Bazley against Temple for masses 3/2, 1 and 200 and charges −1, −1 and 10

In the 3D continuum (ħ = 1), three particles with masses 3/2, 1 and 200 and charges −1, −1 and 10 have
H = p₁²/3 + p₂²/2 + p₃²/400 + 1/r₁₂ − 10/r₁₃ − 10/r₂₃.
E is the bottom of the spectrum at zero total momentum.

Final and intermediate bounds are rounded outwards (lower ones down, upper ones up), with the masses around a fixed centre rounded up. Gaps come from the printed bounds.

1. Bazley's projection. Since p₃² = (p₁ + p₂)² = p₁²/2 − p₂² + 2((1/2)p₁ + p₂)², the kinetic energy is at least that of masses 1.50 and 1.01 around a fixed centre. Without 1/r₁₂ the ground state is exp(−15r₁₃ − 10.1r₂₃), at −75 − 101/2 = −251/2, and the next level is 303/8 higher. That alone gives E ≥ −125.5. The bare ground state has ⟨r₁₂⟩ = 3/30 + 3/20.2 − (3·15² + 7·15·10.1 + 3·10.1²)/(2·25.1³) ≤ 0.1840, so by Cauchy–Schwarz 1/r₁₂ is at least 1/0.1840 times its projector. That lifts this one state and leaves the next level where it is.
E ≥ −251/2 + min(1/0.1840, 303/8) = −5523/46 ≥ −120.066. It also shows that H's second level is at least −87.625.

2. Unscreened exponents. For ψ = exp(−14.9r₁₃ − 9.95r₂₃),
Hψ/ψ = −11933483/96000 + 47/(6000r₁₃) − 0.00025/r₂₃ + 1/r₁₂ − 0.741275·cos θ, with θ the angle at 3.
1/r₁₃ has mean and standard deviation 14.9, and 1/r₂₃ has 9.95; cos θ has mean 0 and variance 1/3. These are independent. Particle 2's cloud has the potential 1/r − (9.95 + 1/r)e^(−19.9r), and ⟨1/r₁₂²⟩ = ∫k dk/((1 + k²/888.04)(1 + k²/396.01))².
⟨1/r₁₂⟩ = 14.9·9.95·(14.9² + 3·14.9·9.95 + 9.95²)/24.85³ ≈ 7.398314
⟨1/r₁₂²⟩ = 2·148.255²·321.0125/123.0075² − 8·148.255⁴·ln(14.9/9.95)/123.0075³ ≈ 94.15741, so Var(1/r₁₂) ≈ 39.422
⟨1/(r₁₂r₁₃)⟩ = 14.9²·9.95·34.8/24.85² ≈ 124.4864, so their covariance is about 14.252
⟨1/(r₁₂r₂₃)⟩ = 9.95²·14.9·39.75/24.85² ≈ 94.95477, so their covariance is about 21.342
⟨cos θ/r₁₂⟩ = 148.255²/24.85³ ≈ 1.4323
H's mean is −11933483/96000 + (47/6000)·14.9 − 0.00025·9.95 + 7.398314, between −116.795 and −116.794, so E ≤ −116.794. Its variance, about ((47/6000)·14.9)² + (0.00025·9.95)² + 0.741275²/3 + 39.422 + (47/3000)·14.252 − 0.0005·21.342 − 1.48255·1.4323, is at most 37.71.
Temple's inequality, mean − variance/(second level − mean), gives E ≥ −116.795 − 37.71/(116.794 − 87.625) ≥ −118.088.

3. Screened exponents. For ψ = exp(−14.6r₁₃ − 9.5r₂₃),
Hψ/ψ = −14032423/120000 − 581/(3000r₁₃) − 0.4525/r₂₃ + 1/r₁₂ − 0.6935·cos θ.
1/r₁₃ has mean and standard deviation 14.6, and 1/r₂₃ has 9.5.
⟨1/r₁₂⟩ = 14.6·9.5·(14.6² + 3·14.6·9.5 + 9.5²)/24.1³ ≈ 7.129551
⟨1/r₁₂²⟩ = 2·138.7²·303.41/122.91² − 8·138.7⁴·ln(14.6/9.5)/122.91³ ≈ 87.52957, so Var(1/r₁₂) ≈ 36.699
⟨1/(r₁₂r₁₃)⟩ = 14.6²·9.5·33.6/24.1² ≈ 117.1479, so their covariance is about 13.056
⟨1/(r₁₂r₂₃)⟩ = 9.5²·14.6·38.7/24.1² ≈ 87.79645, so their covariance is about 20.066
⟨cos θ/r₁₂⟩ = 138.7²/24.1³ ≈ 1.3744
H's mean is −14032423/120000 − (581/3000)·14.6 − 0.4525·9.5 + 7.129551, between −116.934 and −116.933, so E ≤ −116.933. Its variance, about ((581/3000)·14.6)² + (0.4525·9.5)² + 0.6935²/3 + 36.699 − (581/1500)·13.056 − 0.905·20.066 − 1.387·1.3744, is at most 38.22.
Temple's inequality gives E ≥ −116.934 − 38.22/(116.933 − 87.625) ≥ −118.239.

4. Retuned exponents, aimed at Temple's bound. For ψ = exp(−14.8r₁₃ − 9.8r₂₃),
Hψ/ψ = −3654631/30000 − 89/(1500r₁₃) − 0.151/r₂₃ + 1/r₁₂ − 0.7252·cos θ.
1/r₁₃ has mean and standard deviation 14.8, and 1/r₂₃ has 9.8.
⟨1/r₁₂⟩ = 14.8·9.8·(14.8² + 3·14.8·9.8 + 9.8²)/24.6³ ≈ 7.30903
⟨1/r₁₂²⟩ = 2·145.04²·315.08/123² − 8·145.04⁴·ln(14.8/9.8)/123³ ≈ 91.9283, so Var(1/r₁₂) ≈ 38.506
⟨1/(r₁₂r₁₃)⟩ = 14.8²·9.8·34.4/24.6² ≈ 122.022, so their covariance is about 13.848
⟨1/(r₁₂r₂₃)⟩ = 9.8²·14.8·39.4/24.6² ≈ 92.5422, so their covariance is about 20.914
⟨cos θ/r₁₂⟩ = 145.04²/24.6³ ≈ 1.4131
H's mean is −3654631/30000 − (89/1500)·14.8 − 0.151·9.8 + 7.30903, between −116.870 and −116.869, so E ≤ −116.869. Its variance, about ((89/1500)·14.8)² + (0.151·9.8)² + 0.7252²/3 + 38.506 − (89/750)·13.848 − 0.302·20.914 − 1.4504·1.4131, is at most 31.64.
Temple's inequality gives E ≥ −116.870 − 31.64/(116.869 − 87.625) ≥ −117.952.

Result: −117.952 ≤ E ≤ −116.933. Relative to the trial state's total binding, 116.933, the gaps are 7.3% (no repulsion), 2.7% (Bazley), 0.99% (Temple, unscreened exponents), 1.1% (Temple, screened exponents) and 0.87% (Temple, retuned exponents). A large basis gives −116.990 (uncertified), 0.962 above the lower bound and 0.057 below the upper. By Eckart's inequality, the ground state's weight in exp(−14.6r₁₃ − 9.5r₂₃) is at least (116.933 − 87.625)/(117.952 − 87.625) ≥ 0.966.

Second case. Three particles with masses 3/2, 1 and 200 and charges −1/2, −1 and 10 have
H = p₁²/3 + p₂²/2 + p₃²/400 + 1/(2r₁₂) − 5/r₁₃ − 10/r₂₃.

1. Bazley's projection. Dropping p₃²/400 leaves the masses 3/2 and 1 around a fixed centre. Without 1/(2r₁₂) the ground state is exp(−15r₁₃/2 − 10r₂₃), at −75/4 − 50 = −275/4, and the next level is 225/16 higher. That alone gives E ≥ −68.75. The bare ground state has ⟨r₁₂⟩ = 3/15 + 3/20 − (3·(15/2)² + 7·(15/2)·10 + 3·10²)/(2·(35/2)³) ≤ 0.2573, so by Cauchy–Schwarz 1/(2r₁₂) is at least (1/2)/0.2573 times its projector.
E ≥ −275/4 + min((1/2)/0.2573, 225/16) ≥ −66.807. It also shows that H's second level is at least −54.688.

2. Unscreened exponents. For ψ = exp(−7.44r₁₃ − 9.95r₂₃),
Hψ/ψ = −68.33834025 − 0.0028/r₁₃ − 0.00025/r₂₃ + 1/(2r₁₂) − 0.37014·cos θ, with θ the angle at 3.
1/r₁₃ has mean and standard deviation 7.44, and 1/r₂₃ has 9.95; cos θ has mean 0 and variance 1/3. These are independent. Particle 2's cloud has the potential 1/r − (9.95 + 1/r)e^(−19.9r), and ⟨1/r₁₂²⟩ = ∫k dk/((1 + k²/221.4144)(1 + k²/396.01))².
⟨1/r₁₂⟩ = 7.44·9.95·(7.44² + 3·7.44·9.95 + 9.95²)/17.39³ ≈ 5.29899
⟨1/r₁₂²⟩ = 2·74.028²·154.3561/43.6489² − 8·74.028⁴·ln(9.95/7.44)/43.6489³ ≈ 48.1219, so Var(1/r₁₂) ≈ 20.043
⟨1/(r₁₂r₁₃)⟩ = 7.44²·9.95·27.34/17.39² ≈ 49.7930, so their covariance is about 10.369
⟨1/(r₁₂r₂₃)⟩ = 9.95²·7.44·24.83/17.39² ≈ 60.4779, so their covariance is about 7.7529
⟨cos θ/r₁₂⟩ = 74.028²/17.39³ ≈ 1.0421
H's mean is −68.33834025 − 0.0028·7.44 − 0.00025·9.95 + (1/2)·5.29899, between −65.713 and −65.712, so E ≤ −65.712. Its variance, about (0.0028·7.44)² + (0.00025·9.95)² + 0.37014²/3 + (1/4)·20.043 − 0.0028·10.369 − 0.00025·7.7529 − 0.37014·1.0421, is at most 4.641.
Temple's inequality, mean − variance/(second level − mean), gives E ≥ −65.713 − 4.641/(65.712 − 54.688) ≥ −66.134.

3. Screened exponents. For ψ = exp(−7.1r₁₃ − 9.8r₂₃),
Hψ/ψ = −1564547/24000 − 1387/(6000r₁₃) − 0.151/r₂₃ + 1/(2r₁₂) − 0.3479·cos θ.
1/r₁₃ has mean and standard deviation 7.1, and 1/r₂₃ has 9.8.
⟨1/r₁₂⟩ = 7.1·9.8·(7.1² + 3·7.1·9.8 + 9.8²)/16.9³ ≈ 5.120178
⟨1/r₁₂²⟩ = 2·69.58²·146.45/45.63² − 8·69.58⁴·ln(9.8/7.1)/45.63³ ≈ 44.97108, so Var(1/r₁₂) ≈ 18.755
⟨1/(r₁₂r₁₃)⟩ = 7.1²·9.8·26.7/16.9² ≈ 46.18284, so their covariance is about 9.8296
⟨1/(r₁₂r₂₃)⟩ = 9.8²·7.1·24/16.9² ≈ 57.29917, so their covariance is about 7.1214
⟨cos θ/r₁₂⟩ = 69.58²/16.9³ ≈ 1.0030
H's mean is −1564547/24000 − (1387/6000)·7.1 − 0.151·9.8 + (1/2)·5.120178, between −65.751 and −65.750, so E ≤ −65.750. Its variance, about ((1387/6000)·7.1)² + (0.151·9.8)² + 0.3479²/3 + (1/4)·18.755 − (1387/6000)·9.8296 − 0.151·7.1214 − 0.3479·1.0030, is at most 5.917.
Temple's inequality gives E ≥ −65.751 − 5.917/(65.750 − 54.688) ≥ −66.286.

4. Retuned exponents, aimed at Temple's bound. For ψ = exp(−7.3r₁₃ − 9.9r₂₃),
Hψ/ψ = −805759/12000 − 581/(6000r₁₃) − 0.0505/r₂₃ + 1/(2r₁₂) − 0.36135·cos θ.
1/r₁₃ has mean and standard deviation 7.3, and 1/r₂₃ has 9.9.
⟨1/r₁₂⟩ = 7.3·9.9·(7.3² + 3·7.3·9.9 + 9.9²)/17.2³ ≈ 5.228178
⟨1/r₁₂²⟩ = 2·72.27²·151.3/44.72² − 8·72.27⁴·ln(9.9/7.3)/44.72³ ≈ 46.86322, so Var(1/r₁₂) ≈ 19.529
⟨1/(r₁₂r₁₃)⟩ = 7.3²·9.9·27.1/17.2² ≈ 48.32739, so their covariance is about 10.162
⟨1/(r₁₂r₂₃)⟩ = 9.9²·7.3·24.5/17.2² ≈ 59.25192, so their covariance is about 7.4930
⟨cos θ/r₁₂⟩ = 72.27²/17.2³ ≈ 1.0264
H's mean is −805759/12000 − (581/6000)·7.3 − 0.0505·9.9 + (1/2)·5.228178, between −65.740 and −65.739, so E ≤ −65.739. Its variance, about ((581/6000)·7.3)² + (0.0505·9.9)² + 0.36135²/3 + (1/4)·19.529 − (581/6000)·10.162 − 0.0505·7.4930 − 0.36135·1.0264, is at most 3.943.
Temple's inequality gives E ≥ −65.740 − 3.943/(65.739 − 54.688) ≥ −66.097.

Result: −66.097 ≤ E ≤ −65.750. Relative to the trial state's total binding, 65.750, the gaps are 4.6% (no repulsion), 1.6% (Bazley), 0.58% (Temple, unscreened exponents), 0.82% (Temple, screened exponents) and 0.53% (Temple, retuned exponents). A large basis gives −65.766 (uncertified). By Eckart's inequality, the ground state's weight in exp(−7.1r₁₃ − 9.8r₂₃) is at least (65.750 − 54.688)/(66.097 − 54.688) ≥ 0.969.